Ground state of 17 particles with the Riesz repulsion 1/r² on a sphere under gravity

17 identical classical particles lie on the sphere ρ² + z² = 1, each with the energy U = 10(1 + z) (ρ is the distance from the z axis). Each of the 136 pairs adds v = 1/r², with r the straight-line distance. Enclose the lowest energy E₀ over all configurations.

Bounds are rounded outwards (lower ones down, upper ones up). Gaps come from the printed bounds.

The tangent in r² at r = 1.46 gives v ≥ 0.93826 − 0.22009r² (rounded outwards). All points lie in a ball of squared radius 1, so Σ_pairs r² ≤ 289, while U ≥ 0, and E₀ ≥ 63.

The best of 600 numerical descents (point group Cs), with its particles grouped by place on the meridian, and with distances and energies from the unrounded positions:
particles | ρ | z | azimuths φ (°) | nearest r | ΣU | Σv within
7 | 1 | 0.003 to 0.04 | 0 52 100 156 204 260 308 | 0.72 to 0.77 | 71.502 | 14.103
7 | 0.76 to 0.85 | −0.65 to −0.53 | 26 76 129 180 231 284 334 | 0.63 to 0.7 | 28.379 | 21.473
3 | 0.34 to 0.37 | −0.94 to −0.93 | 0 123 237 | 0.62 | 1.998 | 7.803
Pairs between rows add 39.157 (1 with 2), 10.982 (1 with 3), 30.678 (2 with 3). The total, verified and rounded up, gives E₀ ≤ 226.08.

Let K(x, x′) = Σ_m K_m(s, s′) cos m(φ − φ′), s being the place on the meridian. If each K_m is a positive semidefinite form in a few functions of s, then Σ_ij K, with i = j included, is a sum of squares. Subtracting it and sharing the one-body terms among the pairs gives E₀ ≥ 136 min [v − 2K(x, x′) + W(x) + W(x′)] with W = [U − K(x, x)]/16. With functions adapted to the trial configuration above, a semidefinite program picks K at sampled positions, and the minimum is then bounded rigorously on small cells that cover all positions. Its dual, the relaxed optimum, is a pair distribution that no configuration need have. The table gives its (uncertified) particle count and mean z in zones cut midway between the rows above. Gaps are relative to 17a|v′(a)| = 81.2, with a = 0.647 the median nearest distance.
functions for m = 0, 1, … | relaxed optimum | lower bound | gap | seconds
4 2 1 | 3.04 at 0.17, 12.26 at −0.65, 1.7 at −0.87 | 192.3 | 42% | 6.4
6 3 2 1 1 | 3.46 at 0.16, 9.86 at −0.52, 3.68 at −0.94 | 209.1 | 21% | 7.1
8 5 4 3 2 2 1 | 6.59 at ≈0, 6.7 at −0.57, 3.71 at −0.89 | 222.59 | 4.3% | 9.9
10 8 7 6 5 4 3 2 1 | 6.95 at 0.02, 6.82 at −0.58, 3.23 at −0.92 | 225.55 | 0.65% | 13
13 12 11 9 8 7 6 5 4 3 2 1 1 | 6.82 at 0.03, 7.21 at −0.59, 2.97 at −0.93 | 225.71 | 0.46% | 22

A harmonic costs nothing on a thin ring where its own sum vanishes. On the trial's first row of 7, the unrounded angles give Σ_ij cos m(φ − φ′) = 0.004, 0.0004, 0.18, 0.28, 0.01, 0.1, 46.8, 0.31, 0.0007, 2.15, 1.71, 0.15 for m = 1 to 12. Of the best kernel's gap of 0.37 (with shares from unrounded values), 27% is the trial's Σ_ij K, led by m = 3 (13%), m = 4 (8%) and m = 1 (3%). Passing from sampled positions to whole cells loses 35%, and the rest is pairs above the minimum.

The number n of particles with z > cos(19π/32) ≈ −0.29 is 7 in the trial and 6.84 in the best kernel's relaxed optimum. Adding up the table's zones by their means would give 6.82, but the cut runs through a zone. Once n is fixed, pairs with two, one or no particles there can have separate minima. For n = 7 a new kernel gives 21 × 1.66062 + 70 × 1.66013 + 45 × 1.65917 ≥ 225.74. One more kernel is made for n = 0 to 6 together and one for n = 8 to 17 together (69 s in all), and each n takes the best bound from any kernel, the earlier ones included:
n | E, at least
0 | 226.01
1 | 225.97
2 | 225.93
3 | 225.89
4 | 225.85
5 | 225.80
6 | 225.76
7 | 225.74
8 | 225.77
9 | 225.87
10 | 225.97
11 | 226.06
12 to 17 | 226.15
Bounds above 226.08 rule out all but n = 0 to 11 for a ground state. In all, 225.74 ≤ E₀ ≤ 226.08, a gap of 0.42% against the tangent's 201%.